Gap of a deformed AKLT model on a decorated square lattice

Put a spin 2 on each vertex of degree 4 of the square lattice (the hubs), and 5 spins 1 along each edge. Ω is the valence-bond state with one spin-½ singlet on each bond, and with its amplitudes multiplied by √2/2 for each spin 1 in the state Sᶻ = 0. H sums, over neighbouring pairs, the projector on their states that never occur in Ω, which is its unique ground state. Bound the gap Δ on all large tori.

All bounds and ranges are rounded outwards (lower limits down, upper ones up). The percentage width comes from the printed bounds.

A star is a hub with ℓ sites on each leg. Its zero-energy states are labelled by a free spin ½ at the end of each leg. Their Gram matrix is the hub's symmetrizer, with each site multiplying its leg's σᶻ by −3/5 and σˣ, σʸ by −1/5. Normalized to mean 1, it has the eigenvalues
ℓ = 1: 2304/3125 (×2), 1472/1875 (×3), 2768/3125 (×1), 8864/9375 (×6), 3312/3125 (×2), 5456/3125 (×2)
ℓ = 2: 0.9149 (×2), 0.9170 (×3), 0.9211 (×1), 0.9955 (×6), 0.9999 (×2), 1.263 (×2)

Neighbouring stars share 2ℓ − 5 sites. Let δ be the cosine of the least nonzero angle between their zero-energy spaces, which such Gram matrices determine. The projectors P on the stars' excited states obey {P,P′} ≥ −δ(P + P′), and other pairs commute. So ΣP has a gap of at least 1 − 4δ:
ℓ | shared sites b | (3/5)ᵇ, for comparison | δ ≤ | 1 − 4δ ≥ | seconds, including any work on the star's gap below
3 | 1 | 0.600 | 0.6 | −1.4 | 0.08
4 | 3 | 0.216 | 0.216 | 0.136 | 0.3
5 | 5 | 0.0778 | 0.0778 | 0.688 | 0.2

The star with ℓ = 1 can be diagonalized. Its lowest sectors:
Sᶻ | states | zero modes | next level ≥
0 | 71 | 6 | 0.3246
1 | 65 | 4 | 0.2582
2 | 50 | 1 | 0.1376
3 | 31 | 0 | 0.055
4 | 15 | 0 | 0.4277
Longer legs are glued on one at a time, each sharing one site with the star. Parts with gaps e and e′, whose zero-energy spaces meet at cosine d, have a joint gap of at least [e + e′ − √((e − e′)² + 4ee′d²)]/2. A star's terms add up to at least eP, and no bond lies in more than two stars, so H ≥ (e/2)ΣP.
For ℓ = 4, a leg has e′ ≥ 0.3527. The steps have d ≤ 0.595, 0.596, 0.59, 0.591 and leave e ≥ 0.0334, 0.0207, 0.0132, 0.00847. So Δ ≥ 0.00847 × 0.136/2 ≥ 0.000575.
For ℓ = 5, a leg has e′ ≥ 0.2733. The steps have d ≤ 0.6, 0.602, 0.594, 0.597 and leave e ≥ 0.0325, 0.0198, 0.0124, 0.00784. So Δ ≥ 0.00784 × 0.688/2 ≥ 0.00269.

Upper bound. Act on Ω with Σ(−1)ⁱuᵢOᵢ over the spins 1 of one edge, which by symmetry gives a state orthogonal to it. On that edge and its two hubs, Ω is an unknown mixture within 16 zero-energy states, so the trial energy lies between the extreme eigenvalues of a problem of that size:
O | u | trial energy
Sᶻ | 1, 1, 1, 1, 1 | 0.135 to 0.203
Sᶻ | 4, 2, 5, 2, 4 | 0.132 to 0.201
S⁺ | 1, 1, 1, 1, 1 | 0.581 to 0.631
S⁺ | 4, 3, 5, 3, 4 | 0.578 to 0.63

So the model is gapped, with 0.00269 ≤ Δ ≤ 0.201, a width of 99% of the upper bound.